A lower bound worked in full for cyanoacetylene (HCCCN), (4e, 4o)

The model geometry is linear, with these bond lengths in Å: C1–C2 1.20; C2–C3 1.37; C3–N 1.15; C1–H 1.05. H is the Coulomb Hamiltonian of 4 electrons in the 4 natural orbitals of a ¹A₁ CASSCF/def2-SVP solution, with 11 inner orbitals (9 a₁, 1 b₁, 1 b₂) kept full.

Orbitals (C2v labels; main atomic weights):
1 (b₁), 2 (b₂): π(C3–N); N 2p 52%, C3 2p 45%
3 (b₁), 4 (b₂): π*(C3–N); C3 2p 48%, N 2p 47%

With E_pq = Σ_σ a†_pσ a_qσ, and leaving out the constant energy of the nuclei and inner orbitals, H = Σ h_pq E_pq + ½ Σ (pq|rs)(E_pq E_rs − δ_qr E_ps). The integrals below, rounded to whole millihartrees (mEh), define this finite model, whose lower bounds say nothing about the continuum. Those not related to them by permutation symmetry are zero.
h₁₁ = −1974, h₂₂ = −1974, h₃₃ = −1579, h₄₄ = −1579, h₁₃ = 136, h₂₄ = −136
(11|11) = 526, (22|22) = 526, (33|33) = 565, (44|44) = 565, (11|22) = 484, (11|33) = 531, (11|44) = 493, (22|33) = 493, (22|44) = 531, (33|44) = 521
(12|12) = 21, (13|13) = 160, (14|14) = 15, (23|23) = 15, (24|24) = 160, (34|34) = 22
(11|13) = −50, (11|24) = 45, (12|14) = 3, (12|23) = −3, (12|34) = −19, (13|22) = −45, (13|24) = −129, (13|33) = −52, (13|44) = −46, (14|23) = −15, (14|34) = −3, (22|24) = 50, (23|34) = 3, (24|33) = 46, (24|44) = 52

Enclose its lowest singlet energy E by a trial state and a certificate short enough to check.

Energy bounds are rounded outwards (lower ones down, upper ones up), and floors on eigenvalues and the certificate's constant are rounded down. Gaps come from the printed energies.

The determinant Φ with occupations |2200⟩ has E₀ = 2h₁₁ + 2h₂₂ + (11|11) + (22|22) + 4(11|22) − 2(12|12) = −4950. These orthogonal functions have its spin:
E₃₁E₄₂Φ, with squared norm 4 and coupling to Φ 4(13|24) − 2(14|23) = −486
E₃₁²Φ/2, with coupling to Φ (13|13) = 160, lies −2h₁₁ + 2h₃₃ − (11|11) + (33|33) − 4(11|22) + 4(22|33) + 2(12|12) − 2(23|23) = 877 above it
E₄₂²Φ/2, with coupling to Φ (24|24) = 160
E₃₁²E₄₂²Φ/4, with coupling to Φ 0
On Φ and these, H − E₀ has the lower triangle [0; −486, 4722; 160, −478, 877; 160, −478, 0, 877; 0, −486, 160, 160, 1804]. The coefficients 1, 0.07, −0.14, −0.14, 0.04 give E ≤ −4950 − 84.8054/1.0604 ≤ −5029.97. Full CI, which is numerically exact, gives E ≤ −5032.204, so the correlation energy E₀ − E is 82.204 mEh.

On 4 electrons, H is a sum over pairs of K = (h + h′)/3 + v, where h and h′ act on the pair's two electrons and v is their repulsion. A singlet has on average 3 singlet and 3 triplet pairs. Each costs at least K's lowest eigenvalue for its spin (the D condition). The normalized pair 11 has 2×(−1974)/3 + 526 = −790.0, and 12 has (−1974 − 1974)/3 + 484 ± 21. Here are K's blocks, as rounded lower triangles, each with a floor on its eigenvalues that was proved by exact elimination.
Singlet 11, 13, 22, 24, 33, 44: [−790.0; −6.6, −493.3; 21.0, −4.2, −790.0; 4.2, −34.0, 6.6, −493.3; 160.0, −9.4, 15.0, 4.2, −487.7; 15.0, −4.2, 160.0, 9.4, 22.0, −487.7] ≥ −869.5
Singlet 12, 14, 23, 34: [−811.0; 2.7, −676.3; −2.7, −148.0, −676.3; −144.0, −3.7, 3.7, −509.7] ≥ −868.8
Triplet 12, 14, 23, 34: [−853.0; −3.3, −706.3; −3.3, 110.0, −706.3; −114.0, 2.3, 2.3, −553.7] ≥ −891.6
Triplet 13, 24: [−813.3; −4.0, −813.3] ≥ −817.4
So E ≥ −3×869.5 − 3×891.6 = −5283.3, a gap of 305% of the correlation energy.

Holes give the Q condition. The full shell has the Fock elements F₁₁ = −1974 + 526 + 2×484 − 21 + 2×531 − 160 + 2×493 − 15 = 1372, F₂₂ = −1974 + 526 + 2×484 − 21 + 2×493 − 15 + 2×531 − 160 = 1372, F₃₃ = −1579 + 565 + 2×531 − 160 + 2×493 − 15 + 2×521 − 22 = 1879, F₄₄ = −1579 + 565 + 2×493 − 15 + 2×531 − 160 + 2×521 − 22 = 1879, F₁₃ = −142 and F₂₄ = 142, and the energy tr(h + F) = −604. Its 4 holes have −F for h and the same repulsion, and form 3 singlet and 3 triplet pairs.
Singlet 11, 13, 22, 24, 33, 44: [−388.7; −3.8, −392.7; 21.0, −4.2, −388.7; 4.2, −34.0, 3.8, −392.7; 160.0, −6.6, 15.0, 4.2, −687.7; 15.0, −4.2, 160.0, 6.6, 22.0, −687.7] ≥ −768.4
Singlet 12, 14, 23, 34: [−409.7; 0.7, −575.7; −0.7, −148.0, −575.7; −144.0, −1.7, 1.7, −709.7] ≥ −767.7
Triplet 12, 14, 23, 34: [−451.7; −5.3, −605.7; −5.3, 110.0, −605.7; −114.0, 4.3, 4.3, −753.7] ≥ −792.0
Triplet 13, 24: [−712.7; −4.0, −712.7] ≥ −716.7
So E ≥ −604 − 3×768.4 − 3×792.0 = −5285.2, a gap of 308%.

Subtracting squares first does better. Let γ_pq = ⟨E_pq⟩ and Γ_pq,rs = Σ_στ ⟨a†_pσ a†_qτ a_sτ a_rσ⟩ = Γ_qp,sr = Γ_rs,pq in a real state, so that ⟨H⟩ = Σ h_pq γ_pq + ½ Σ (pr|qs) Γ_pq,rs. ‖B‖² is ⟨B†B⟩ summed over any spin components, P†_pq = a†_p↑a†_q↓ + a†_q↑a†_p↓ (one term if p = q), and σ_pq = a†_p σ a_q with Pauli's matrices.
s₁ = ‖E₁₃ − E₂₄ + 0.3E₃₁ − 0.3E₄₂‖² = 0.09γ₁₁ + 0.09γ₂₂ + γ₃₃ + γ₄₄ + 1.09Γ₁₃,₃₁ + 1.09Γ₂₄,₄₂ + 0.6Γ₁₁,₃₃ − 1.2Γ₁₂,₃₄ − 2.18Γ₁₄,₃₂ + 0.6Γ₂₂,₄₄
s₂ = ‖P†₁₁ + P†₂₂ + 0.17P†₃₃ + 0.17P†₄₄‖² = 2.0578 − γ₁₁ − γ₂₂ − 0.0289γ₃₃ − 0.0289γ₄₄ + 0.5Γ₁₁,₁₁ + 0.5Γ₂₂,₂₂ + 0.01445Γ₃₃,₃₃ + 0.01445Γ₄₄,₄₄ + Γ₁₁,₂₂ + 0.17Γ₁₁,₃₃ + 0.17Γ₁₁,₄₄ + 0.17Γ₂₂,₃₃ + 0.17Γ₂₂,₄₄ + 0.0289Γ₃₃,₄₄
s₃ = ‖E₁₄ − E₂₃ + 0.05E₁₂ + 0.05E₂₁‖² = 0.0025γ₁₁ + 0.0025γ₂₂ + γ₃₃ + γ₄₄ − 0.1γ₁₃ + 0.1γ₂₄ + 0.005Γ₁₂,₂₁ + Γ₁₄,₄₁ + Γ₂₃,₃₂ + 0.005Γ₁₁,₂₂ + 0.1Γ₁₁,₂₄ − 0.1Γ₁₂,₂₃ + 0.1Γ₁₂,₄₁ − 0.1Γ₁₃,₂₂ − 2Γ₁₃,₄₂
s₄ = ‖σ₂₄ − σ₁₃ + 0.2σ₃₁ − 0.2σ₄₂‖² = 0.12γ₁₁ + 0.12γ₂₂ + 3γ₃₃ + 3γ₄₄ − 2.08Γ₁₃,₁₃ − 1.04Γ₁₃,₃₁ − 2.08Γ₂₄,₂₄ − 1.04Γ₂₄,₄₂ + 1.2Γ₁₁,₃₃ − 0.8Γ₁₂,₃₄ − 1.6Γ₁₂,₄₃ + 4.16Γ₁₄,₂₃ + 2.08Γ₁₄,₃₂ + 1.2Γ₂₂,₄₄
s₅ = ‖E₁₃ + E₂₄ − 0.02E₃₁ − 0.02E₄₂‖² = 0.0004γ₁₁ + 0.0004γ₂₂ + γ₃₃ + γ₄₄ + 1.0004Γ₁₃,₃₁ + 1.0004Γ₂₄,₄₂ − 0.04Γ₁₁,₃₃ − 0.08Γ₁₂,₃₄ + 2.0008Γ₁₄,₃₂ − 0.04Γ₂₂,₄₄
s₆ = ‖E₁₂ − E₂₁ + 0.92E₄₃ − 0.92E₃₄‖² = γ₁₁ + γ₂₂ + 0.8464γ₃₃ + 0.8464γ₄₄ + 2Γ₁₂,₂₁ + 1.6928Γ₃₄,₄₃ − 2Γ₁₁,₂₂ + 3.68Γ₁₃,₂₄ − 3.68Γ₁₄,₂₃ − 1.6928Γ₃₃,₄₄
s₇ = ‖E₁₂ + E₂₁ − 0.94E₃₄ − 0.94E₄₃‖² = γ₁₁ + γ₂₂ + 0.8836γ₃₃ + 0.8836γ₄₄ + 2Γ₁₂,₂₁ + 1.7672Γ₃₄,₄₃ + 2Γ₁₁,₂₂ − 3.76Γ₁₃,₂₄ − 3.76Γ₁₄,₂₃ + 1.7672Γ₃₃,₄₄
s₈ = ‖P†₂₂ + 0.77P†₂₄‖² = 2.1858 − 1.5929γ₂₂ − 0.5929γ₄₄ − 1.54γ₂₄ + 0.5Γ₂₂,₂₂ + 0.5929Γ₂₄,₂₄ + 0.5929Γ₂₄,₄₂ + 1.54Γ₂₂,₂₄
s₉ = ‖P†₁₁ − 0.77P†₁₃‖² = 2.1858 − 1.5929γ₁₁ − 0.5929γ₃₃ + 1.54γ₁₃ + 0.5Γ₁₁,₁₁ + 0.5929Γ₁₃,₁₃ + 0.5929Γ₁₃,₃₁ − 1.54Γ₁₁,₁₃
s₁₀ = ‖P†₁₁ − P†₂₂ + 0.13P†₃₃ − 0.13P†₄₄‖² = 2.0338 − γ₁₁ − γ₂₂ − 0.0169γ₃₃ − 0.0169γ₄₄ + 0.5Γ₁₁,₁₁ + 0.5Γ₂₂,₂₂ + 0.00845Γ₃₃,₃₃ + 0.00845Γ₄₄,₄₄ − Γ₁₁,₂₂ + 0.13Γ₁₁,₃₃ − 0.13Γ₁₁,₄₄ − 0.13Γ₂₂,₃₃ + 0.13Γ₂₂,₄₄ − 0.0169Γ₃₃,₄₄

In ⟨H⟩ − 193.9s₁ − 58s₂ − 52s₃ − 16s₄ − 63.8s₅ − 21s₆ − 9s₇ − 6.5s₈ − 6.5s₉ − 15s₁₀, these coefficients change:
constant: −2.0578×58 − 2.1858×6.5 − 2.1858×6.5 − 2.0338×15 ≥ −178.28
γ₁₁: −1974 − 0.09×193.9 + 58 − 0.0025×52 − 0.12×16 − 0.0004×63.8 − 21 − 9 + 1.5929×6.5 + 15 ≈ −1940.17
γ₂₂: −1974 − 0.09×193.9 + 58 − 0.0025×52 − 0.12×16 − 0.0004×63.8 − 21 − 9 + 1.5929×6.5 + 15 ≈ −1940.17
γ₃₃: −1579 − 193.9 + 0.0289×58 − 52 − 3×16 − 63.8 − 0.8464×21 − 0.8836×9 + 0.5929×6.5 + 0.0169×15 ≈ −1956.64
γ₄₄: −1579 − 193.9 + 0.0289×58 − 52 − 3×16 − 63.8 − 0.8464×21 − 0.8836×9 + 0.5929×6.5 + 0.0169×15 ≈ −1956.64
γ₁₃: 272 + 0.1×52 − 1.54×6.5 = 267.19
γ₂₄: −272 − 0.1×52 + 1.54×6.5 = −267.19
Γ₁₁,₁₁: 263 − 0.5×58 − 0.5×6.5 − 0.5×15 = 223.25
Γ₁₂,₂₁: 21 − 0.005×52 − 2×21 − 2×9 = −39.26
Γ₁₃,₁₃: 531 + 2.08×16 − 0.5929×6.5 ≈ 560.43
Γ₁₃,₃₁: 160 − 1.09×193.9 + 1.04×16 − 1.0004×63.8 − 0.5929×6.5 ≈ −102.39
Γ₁₄,₄₁: 15 − 52 = −37
Γ₂₂,₂₂: 263 − 0.5×58 − 0.5×6.5 − 0.5×15 = 223.25
Γ₂₃,₃₂: 15 − 52 = −37
Γ₂₄,₂₄: 531 + 2.08×16 − 0.5929×6.5 ≈ 560.43
Γ₂₄,₄₂: 160 − 1.09×193.9 + 1.04×16 − 1.0004×63.8 − 0.5929×6.5 ≈ −102.39
Γ₃₃,₃₃: 282.5 − 0.01445×58 − 0.00845×15 ≈ 281.54
Γ₃₄,₄₃: 22 − 1.6928×21 − 1.7672×9 ≈ −29.45
Γ₄₄,₄₄: 282.5 − 0.01445×58 − 0.00845×15 ≈ 281.54
Γ₁₁,₁₃: −100 + 1.54×6.5 = −89.99
Γ₁₁,₂₂: 21 − 58 − 0.005×52 + 2×21 − 2×9 + 15 = 1.74
Γ₁₁,₂₄: 6 − 0.1×52 = 0.8
Γ₁₁,₃₃: 160 − 0.6×193.9 − 0.17×58 − 1.2×16 + 0.04×63.8 − 0.13×15 ≈ 15.2
Γ₁₁,₄₄: 15 − 0.17×58 + 0.13×15 = 7.09
Γ₁₂,₂₃: −6 + 0.1×52 = −0.8
Γ₁₂,₃₄: −258 + 1.2×193.9 + 0.8×16 + 0.08×63.8 ≈ −7.42
Γ₁₂,₄₁: 6 − 0.1×52 = 0.8
Γ₁₂,₄₃: −30 + 1.6×16 = −4.4
Γ₁₃,₂₂: −6 + 0.1×52 = −0.8
Γ₁₃,₂₄: −38 − 3.68×21 + 3.76×9 = −81.44
Γ₁₃,₄₂: −30 + 2×52 = 74
Γ₁₄,₂₃: −38 − 4.16×16 + 3.68×21 + 3.76×9 = 6.56
Γ₁₄,₃₂: −258 + 2.18×193.9 − 2.08×16 − 2.0008×63.8 ≈ 3.77
Γ₂₂,₂₄: 100 − 1.54×6.5 = 89.99
Γ₂₂,₃₃: 15 − 0.17×58 + 0.13×15 = 7.09
Γ₂₂,₄₄: 160 − 0.6×193.9 − 0.17×58 − 1.2×16 + 0.04×63.8 − 0.13×15 ≈ 15.2
Γ₃₃,₄₄: 22 − 0.0289×58 + 1.6928×21 − 1.7672×9 + 0.0169×15 ≈ 40.22
Sharing each, unrounded, among its equal moments gives new integrals, and a new K.
Singlet 11, 13, 22, 24, 33, 44: [−846.95; −0.66, −840.90; 1.74, −0.57, −846.95; 0.57, −3.72, 0.66, −840.90; 15.20, −10.56, 7.09, 4.24, −741.36; 7.09, −4.24, 15.20, 10.56, 40.22, −741.36] ≥ −849.76
Singlet 12, 14, 23, 34: [−848.71; 0.87, −842.94; −0.87, 5.17, −842.94; −5.91, −4.47, 4.47, −812.88] ≥ −849.75
Triplet 12, 14, 23, 34: [−770.19; 0.07, −768.94; 0.07, 1.39, −768.94; −1.51, 1.53, 1.53, −753.98] ≥ −770.37
Triplet 13, 24: [−636.12; −77.72, −636.12] ≥ −713.85
So E ≥ −178.28 − 3×849.76 − 3×770.37 = −5038.67, a gap of 7.9%, and with the short trial state −5038.67 ≤ E ≤ −5029.97.

What each square buys, with the weights optimized afresh each time:
square | E ≥ with those up to it | E ≥ with all but it
s₁ | −5084.3 | −5262
s₂ | −5056.0 | −5062.7
s₃ | −5051.8 | −5048.7
s₄ | −5047.5 | −5046.4
s₅ | −5045.8 | −5044.0
s₆ | −5043.4 | −5042.5
s₇ | −5042.4 | −5043.3
s₈ | −5041.1 | −5040.4
s₉ | −5037.8 | −5040.4
s₁₀ | −5036.6 | −5037.8

A semidefinite program over all squares of aa, a†a† and a†a (DQG) certifies −5034.88 (a gap of 3.3%, in 0.03 s). Adding T1 and T2′, the sums of two squares of cubic operators whose three-electron terms cancel, gives −5033.004 (a gap of 0.97%, in 0.07 s).